Bound states of a waveguide link with two leads

· ↑ ·
· A B
← C D

The lettered columns are 3 and 2 wide, and the rows, from the top, 3 and 2 high. Each arrow continues its row or column to infinity. With hard walls, bound the eigenvalues λₙ of −∇² below the continuum.

Bounds are rounded outwards (lower ones down, upper ones up). Gaps and binding energies come from the printed numbers.

The leads are 2 and 3 wide, so the continuum's edge is π²/9 = 1.096623. Cutting off the leads and separating these pieces, with Neumann conditions on all sides that aren't entirely wall, can only lower any level that lies below the edge:

piece | size | hard on | levels/π²
AB | 5×3 | left, right | (1/5)² + 0 = 1/25; too high: (1/5)² + (1/3)² = 34/225
CD | 5×2 | right, bottom | (1/10)² + (1/4)² = 29/400; too high: (3/10)² + (1/4)² = 61/400

With two values below 1/9, at most two levels lie there. Hard walls around ABCD (5×5, with 2/25) prove at least one.

Cut each lead off. A hard wall at the cut raises the levels. A Robin wall with the coefficient κ = √(t − ε), where t is that lead's threshold, can only lower any level that lies below the energy ε. With ε at the edge, finite elements (Lehmann–Goerisch from below, Ritz from above) bracket the count:

lead kept, in widths | Robin levels ≥ | hard levels ≤ | count | time
0 | 0.6354, 1.402 | 0.7896, 1.974 | 1 | 0.2 s
1/2 | 0.6950, 1.265 | 0.7141, 1.567 | 1 | 0.3 s
3/2 | 0.7036, 1.156 | 0.7041, 1.302 | 1 | 0.2 s

Putting ε at the level gives the lower bound below, and trial tails that decay at the rate κ give the upper one. Binding is the edge minus the upper bound.

n | widest lead's κ | lower | upper | binding/edge | gap/binding
1 | 0.6266 | 0.703838 | 0.703842 | 35.8% | 0.0010%

So exactly one level lies below the edge. The maps give the trial probabilities in percent (uncertified).

n = 1, with 4% in the leads:
54 18
18  6